Testing six moments of three qubits

X, Y, Z are Pauli matrices. Does any state have these means?
  (a) ⟨Z₁⟩ = −0.2, ⟨X₁X₂⟩ = 0.3, ⟨Y₁Y₂⟩ = −0.5, ⟨Z₁Z₂⟩ = −0.7, ⟨X₁Y₂Y₃⟩ = −0.5, ⟨Y₁X₂Y₃⟩ = 0.5
  (b) ⟨Z₁⟩ = −0.3, ⟨X₁X₂⟩ = 0.9, ⟨Y₁Y₂⟩ = 0.1, ⟨Z₁Z₂⟩ = −0.3, ⟨X₁Y₂Y₃⟩ = 0, ⟨Y₁X₂Y₃⟩ = 0.4
  (c) ⟨Z₁⟩ = −0.8, ⟨X₁X₂⟩ = −0.1, ⟨Y₁Y₂⟩ = 0.1, ⟨Z₁Z₂⟩ = −0.7, ⟨X₁Y₂Y₃⟩ = −0.1, ⟨Y₁X₂Y₃⟩ = −0.1
  (d) ⟨Z₁⟩ = −0.4, ⟨X₁X₂⟩ = −0.7, ⟨Y₁Y₂⟩ = −0.4, ⟨Z₁Z₂⟩ = 0.4, ⟨X₁Y₂Y₃⟩ = −0.3, ⟨Y₁X₂Y₃⟩ = −0.1

(a) For A = x₁ + x₂·X₁X₂ + x₃·Y₁Y₂ + x₄·iY₃ + x₅·iZ₁Y₃ with real x, every state has ⟨A†A⟩ = xᵀMx ≥ 0. Here Mᵢⱼ is the real part of ⟨Oᵢ†Oⱼ⟩, for the operators O in A:
  M₁₁ = 1; M₁₂ = ⟨X₁X₂⟩; M₁₃ = ⟨Y₁Y₂⟩; M₁₄ = 0; M₁₅ = 0
  M₂₂ = 1; M₂₃ = −⟨Z₁Z₂⟩; M₂₄ = 0; M₂₅ = ⟨Y₁X₂Y₃⟩
  M₃₃ = 1; M₃₄ = 0; M₃₅ = −⟨X₁Y₂Y₃⟩
  M₄₄ = 1; M₄₅ = ⟨Z₁⟩
  M₅₅ = 1
With the given numbers, M = [[1, 0.3, −0.5, 0, 0], [0.3, 1, 0.7, 0, 0.5], [−0.5, 0.7, 1, 0, 0.5], [0, 0, 0, 1, −0.2], [0, 0.5, 0.5, −0.2, 1]]. No principal 2 × 2 minor is negative. Completing squares,
  10xᵀMx = (2/5)(5x₄ − x₅)² + (1/10)(10x₁ + 3x₂ − 5x₃)² + (1/30)(17x₂ + 15x₃ + 10x₅)² + (2/705)(−5x₂ + 47x₅)² − (142/235)x₂².

The squared forms are independent, so a negative coefficient makes xᵀMx negative for some x, and no state has these means. For example, A = 2 − 3X₁X₂ + 3Y₁Y₂ demands 22 − 12⟨X₁X₂⟩ + 12⟨Y₁Y₂⟩ + 18⟨Z₁Z₂⟩ ≥ 0, but 22 − 12·0.3 + 12·(−0.5) + 18·(−0.7) = −0.2.

(b) With the given numbers, M = [[1, 0.9, 0.1, 0, 0], [0.9, 1, 0.3, 0, 0.4], [0.1, 0.3, 1, 0, 0], [0, 0, 0, 1, −0.3], [0, 0.4, 0, −0.3, 1]]. Completing squares,
  10xᵀMx = (1/10)(10x₄ − 3x₅)² + (1/910)(40x₂ + 91x₅)² + (1/10)(10x₁ + 9x₂ + x₃)² + (1/110)(7x₂ + 33x₃)² − (304/1001)x₂².

No state has these means: A = 4 − 5X₁X₂ + Y₁Y₂ + iY₃ + 2iZ₁Y₃ demands 47 − 40⟨X₁X₂⟩ + 8⟨Y₁Y₂⟩ + 10⟨Z₁Z₂⟩ − 20⟨Y₁X₂Y₃⟩ − 4⟨X₁Y₂Y₃⟩ + 4⟨Z₁⟩ ≥ 0, but 47 − 40·0.9 + 8·0.1 + 10·(−0.3) − 20·0.4 + 4·(−0.3) = −0.4.

(c) With the given numbers, M = [[1, −0.1, 0.1, 0, 0], [−0.1, 1, 0.7, 0, −0.1], [0.1, 0.7, 1, 0, 0.1], [0, 0, 0, 1, −0.8], [0, −0.1, 0.1, −0.8, 1]]. Completing squares,
  10xᵀMx = (2/5)(5x₄ − 4x₅)² + (1/10)(10x₁ − x₂ + x₃)² + (1/90)(−5x₂ + 5x₃ + 18x₅)² + (1/19485)(433x₂ + 332x₃)² + (1717/433)x₃².

No square has a negative coefficient, which proves nothing by itself. But the means are those of |↑↑↑⟩ + |↑↑↓⟩ − 4|↓↑↑⟩ − |↓↑↓⟩ − |↓↓↑⟩ (with Z = 1 on ↑), of squared norm 20.

(d) With the given numbers, M = [[1, −0.7, −0.4, 0, 0], [−0.7, 1, −0.4, 0, −0.1], [−0.4, −0.4, 1, 0, 0.3], [0, 0, 0, 1, −0.4], [0, −0.1, 0.3, −0.4, 1]]. Completing squares,
  10xᵀMx = (2/5)(5x₄ − 2x₅)² + (1/10)(10x₁ − 7x₂ − 4x₃)² + (1/210)(−34x₂ + 42x₃ + 15x₅)² + (1/35910)(100x₂ + 513x₅)² − (701/1026)x₂².

No state has these means: A = 4 + 4X₁X₂ + 3Y₁Y₂ − iZ₁Y₃ demands 42 + 32⟨X₁X₂⟩ + 24⟨Y₁Y₂⟩ − 24⟨Z₁Z₂⟩ − 8⟨Y₁X₂Y₃⟩ + 6⟨X₁Y₂Y₃⟩ ≥ 0, but 42 + 32·(−0.7) + 24·(−0.4) − 24·0.4 − 8·(−0.1) + 6·(−0.3) = −0.6.